A lower bound from overlapping impurity models for a C₁₄H₁₂ non-Kekulé diradical with two hexagons in the Hubbard model

The molecule is C₁₄H₁₂, with the SMILES [CH2]c1cc([CH2])c2cc(C=C)ccc2c1. Its 14 carbons, numbered in that order, have one π orbital each, and the 15 bonds are 1–2–3–4–5, 6–7–8–9–10, 11–12–13–14, 2–14, 4–6, 6–13 and 8–11. The Hamiltonian is H = −t Σ hᵢⱼ + U Σ nᵢ↑nᵢ↓, where hᵢⱼ = Σσ (c†ᵢσ cⱼσ + h.c.) hops along a bond. Here t = 1 and U = 4, so energies are in units of t.

We bound E₀, the lowest energy of this finite lattice model with 14 π electrons, by writing H as small impurity models plus free electrons.

Bounds are rounded outwards (lower ones down, upper ones up). Gaps and their percentages come from the printed numbers.

The Hückel levels are ±2.406, ±1.921, ±1.501, ±1.414, ±0.854, ±0.736 and 0 (twice), so 14 free electrons leave an open shell, with two in the two orbitals at 0. The best determinant found, with Sᶻ = 1, gives −6.905 and a matrix-product state of bond dimension 320 gives E₀ ≤ −8.289. The difference, 1.384, serves as the correlation energy.

Let P be the spin-summed density matrix of free electrons at a temperature τ. For τ = 1, the best of seven tried for single atoms, the chemical potential is 0.00 and the occupations, each rounded from its full value, are 1.83, 1.74, 1.64, 1.61, 1.40, 1.35, 1.00 (×2), 0.65, 0.60, 0.39, 0.36, 0.26 and 0.17. In P, atom i is tied to just one other orbital, its bath fᵢ ∝ Σ Pᵢⱼcⱼ over j ≠ i. Since 4n↑n↓ = 2(n − 1)² + 2(n − 1), we take from H, for each atom, the two-orbital piece 2(nᵢ − 1)² − vΣσ(c†ᵢσfᵢσ + h.c.), with fᵢ normalized. What remains has no interaction, and the lowest energies of all the parts add up to a lower bound, although the fᵢ overlap. A piece's lowest energy is 1 − √(1 + 4v²). Below, fᵢ is row i of 100P, rounded and without its smallest entries; v is tuned; and the slack is the piece's mean in the trial state less its bound.

atom | fᵢ ∝ | v | energy ≥ | slack
1 | 41c₂ − 2c₄ − 2c₁₃ | 0.41 | −0.2933 | 0.123
2 | 41c₁ + 38c₃ + 38c₁₄ − 4c₆ − 2c₅ − 2c₁₂ | 0.88 | −1.0243 | 0.146
3 | 39c₄ + 38c₂ − 5c₁₃ − 2c₇ | 0.53 | −0.4573 | 0.158
4 | 41c₅ + 39c₃ + 36c₆ − 5c₁₄ − 2c₁ − 2c₈ − 2c₁₂ | 0.82 | −0.9209 | 0.146
5 | 41c₄ − 3c₇ − 2c₂ − 2c₁₃ | 0.4 | −0.2807 | 0.107
6 | 39c₇ + 37c₁₃ + 36c₄ − 5c₁₁ − 4c₂ − 2c₉ | 0.68 | −0.6881 | 0.158
7 | 39c₆ + 39c₈ − 5c₁₂ − 3c₅ − 3c₁₀ − 2c₃ − 2c₁₄ | 0.58 | −0.5316 | 0.118
8 | 39c₇ + 38c₉ + 38c₁₁ − 5c₁₃ − 2c₄ | 0.68 | −0.6881 | 0.156
9 | 44c₁₀ + 38c₈ − 2c₆ − 2c₁₂ | 0.75 | −0.8028 | 0.119
10 | 44c₉ − 3c₇ − 3c₁₁ | 0.37 | −0.2441 | 0.043
11 | 41c₁₂ + 38c₈ − 5c₆ − 3c₁₀ − 2c₁₄ | 0.63 | −0.6087 | 0.107
12 | 41c₁₁ + 39c₁₃ − 5c₇ − 2c₂ − 2c₄ − 2c₉ | 0.58 | −0.5316 | 0.115
13 | 39c₁₂ + 39c₁₄ + 37c₆ − 5c₃ − 5c₈ − 2c₁ − 2c₅ | 0.78 | −0.8530 | 0.145
14 | 39c₁₃ + 38c₂ − 5c₄ − 2c₇ − 2c₁₁ | 0.54 | −0.4719 | 0.164

The 14 pieces add up to at least −8.3964. H's one-body matrix less theirs has eigenvalues e = ±0.5841, ±0.2724, ±0.1011, ±0.0555, ±0.0021, ±0.0009 and 0 (twice), and the remainder is Σ e(n − 1) over those orbitals. With 14 electrons Σ e(n − 1) is at least −2.033, so E₀ ≥ −2.033 − 8.3964 = −10.4294. The 14 pieces' slacks add up to 1.805, which is 84% of the 2.1404 between this and the upper bound.

With P unrounded, τ sets how far the baths reach. A piece can also be a bond with its baths (orthogonalized to it and each other), any one-body terms and tuned shares of U. Each bound is found and verified in about 0.2 s for atoms and 1.1 s for bonds, and gaps are shares of the correlation energy.

τ | neighbours' share of Σ Pᵢⱼ², i ≠ j | E₀ ≥ from 14 atoms | gap | E₀ ≥ from 15 bonds | gap
0.1 | 90% | −11.188 | 209% | −9.855 | 113%
0.2 | 91% | −11.115 | 204% | −9.800 | 109%
0.3 | 92% | −10.942 | 192% | −9.658 | 99%
0.5 | 96% | −10.623 | 169% | −9.351 | 77%
0.7 | 98% | −10.471 | 158% | −9.164 | 63%
1 | 99% | −10.422 | 154% | −9.032 | 54%
2 | 99.9% | −10.502 | 160% | −9.173 | 64%

Without baths, the bounds and gaps are −17.663 (677%) for atoms, −14.493 (448%) for bonds, −11.397 (225%) for triples and −9.617 (96%) for connected sets of four. At best, −9.032 ≤ E₀ ≤ −8.289. At other U, the best of those temperatures give:

U | best determinant | E₀ ≤ | τ | E₀ ≥ from atoms | gap | τ | E₀ ≥ from bonds | gap
0.5 | −16.017 | −16.071 | 0.1 | −16.427 | 659% | 0.2 | −16.205 | 248%
1 | −14.390 | −14.602 | 0.2 | −15.292 | 325% | 0.5 | −14.881 | 132%
2 | −11.248 | −12.031 | 0.5 | −13.364 | 170% | 0.7 | −12.524 | 63%
8 | −3.670 | −4.710 | 2 | −6.754 | 197% | 2 | −5.353 | 62%